Free energy of the hard-core lattice gas on a three-dimensional net with coordination 6

The infinite net has sites A and B in each cell (x,y,z). The bonds are A–B, A–B(−1,0,0), A–B(0,−1,0), A–B(0,0,−1), A–B(−1,−1,0), A–B(0,−1,−1) and their translates, where a bare letter means cell 0. Each site holds n = 0 or 1 particles. The Boltzmann weight has a factor (1 − nᵢnⱼ) for each bond and (2/3)^nᵢ for each site. Z sums these weights on a box of N sites with free boundaries. Bound p = lim (ln Z)/N, which is −βf per site.

Bounds are rounded outwards (lower ones down, upper ones up). Gaps and percentages come from the printed numbers, unless stated otherwise.

Give the states 0, 1 independent probabilities (1, 0) on A; (3/5, 2/5) on B, which breaks no exclusion. By Gibbs–Bogoliubov, p is at least any state's entropy plus its mean log weight, here 0.3365 + (1/5) ln(2/3), so p ≥ 0.2554.

Order the sites by z, then y, then x, then letter, and write the weight as a product of one factor W per site, which depends on that site and on a few earlier ones, its shield. Summing over the last site turns its W into a number R(shield), and so on backwards, so each site multiplies Z by between min R and max R. Moving a positive factor from some sites in one W to their translates in another leaves p unchanged, and can make R more even. Each site is numbered 0, and its shield 1, 2, … is the first k of its list, but always includes those before the semicolon, with which it interacts.
A: B(−1,0,0), B(0,−1,0), B(−1,−1,0), B(0,0,−1), B(0,−1,−1); B(1,0,−1), B(1,−1,0), B(1,1,−1), B(0,1,−1), B(1,−1,−1), B(2,0,−1), B(1,2,−1)
B: A; B(0,−1,0), B(1,0,−1), B(−1,0,0), B(1,−1,0), B(1,1,−1), B(0,1,−1), B(0,0,−1), B(1,−1,−1), B(2,0,−1), B(1,2,−1), B(2,1,−1)
States that break an exclusion within the shield cannot occur, and are left out.

With nothing moved, only the sites that interact with site 0 matter.
A: W = (1 − n₀n₁)(1 − n₀n₂)(1 − n₀n₃)(1 − n₀n₄)(1 − n₀n₅) · (2/3)^n₀, so R(00000) = 1 + 2/3 = 5/3, and otherwise R = 1.
B: W = (1 − n₀n₁) · (2/3)^n₀, so R(0) = 1 + 2/3 = 5/3, R(1) = 1.
Hence 1 × 1 ≤ e^(2p) ≤ 5/3 × 5/3, and 0.000 ≤ p ≤ 0.511.

At k = 1, move factors from 1 of A to 0 of B; 2 of A to 0 of B; 3 of A to 0 of B; 4 of A to 0 of B; 5 of A to 0 of B and 1 of B to 0 of A.
A: W = (1 − n₀n₁)(1 − n₀n₂)(1 − n₀n₃)(1 − n₀n₄)(1 − n₀n₅) · (2/3)^n₀ · (13/12)^(n₁ + n₂ + n₃ + n₄ + n₅) · (9/13)^n₀. The 32 sums run from R(00001) = 1.083 to R(11111) = 1.492.
B: W = (1 − n₀n₁) · (2/3)^n₀ · (12/13)^(5n₀) · (13/9)^n₁, so R(0) = 1 + 0.447 = 1.447, R(1) = 1.444.
Hence, rounding outwards, 1.083 × 1.444 ≤ e^(2p) ≤ 1.493 × 1.447, and 0.223 ≤ p ≤ 0.386.

Next, arbitrary moved factors are optimized for each side separately, the lower one by a local search. The upper bound is then the Markov entropy decomposition, which replaces the entropy per site by that of a site given its shield. Gaps are relative to Δ ≈ 0.291, the midpoint of the best bounds.
k | shield states | p ≥ | p ≤ | gap/Δ | time
1 | 34 | 0.255 | 0.377 | 42% | 0.2 s
2 | 35 | 0.274 | 0.347 | 25% | 0.2 s
3 | 38 | 0.274 | 0.347 | 25% | 0.2 s
4 | 42 | 0.275 | 0.347 | 25% | 0.3 s
6 | 104 | 0.277 | 0.326 | 17% | 0.4 s
8 | 400 | 0.281 | 0.310 | 10% | 0.7 s
10 | 1,600 | 0.283 | 0.298 | 5.2% | 3 s
12 | 6,400 | 0.284 | 0.298 | 4.8% | 36 s

Adding B(0,−1,0) for B at k = 2 divides the gap by 1.7, while adding B(1,0,−1) for B at k = 3 doesn't change it to the digits shown. The table's lower bounds first beat the product state's at k = 2. The Bethe approximation, 0.2828, lies 0.41% of Δ below the best lower bound. At k = 8, the upper bound is 0.511 with nothing moved, 0.377 with one-site factors, 0.330 with pairs, 0.313 with triples and 0.310 with four-site factors, as with all factors. Leaving one site that doesn't interact with site 0 out of a k = 8 shield raises the unrounded upper bound by these shares of Δ: for A, B(1,0,−1) 0.019%, B(1,−1,0) under 0.001%, B(1,1,−1) under 0.001%; for B, B(0,−1,0) 5.5%, B(1,0,−1) 5.5%, B(−1,0,0) 5.6%, B(1,−1,0) 0.33%, B(1,1,−1) 5.2%, B(0,1,−1) 5.5%, B(0,0,−1) 0.33%.

The local distribution that attains the k = 12 upper bound has, uncertified, ⟨nᵢ⟩ = 0.184, against 0.200 in the product state. With the weight (2/3)^(nᵢ) changed to w^(nᵢ), w = 1/2 gives p ≤ 0.248 and w = 8/9 gives p ≤ 0.355. As p is convex in ln w, with slope ⟨nᵢ⟩, chords to p ≥ 0.284 prove 0.12 ≤ ⟨nᵢ⟩ ≤ 0.25, averaged over sites. For the entropy s = p − ⟨nᵢ⟩ ln(2/3) that means 0.332 ≤ s ≤ 0.400, out of ln 2 = 0.693.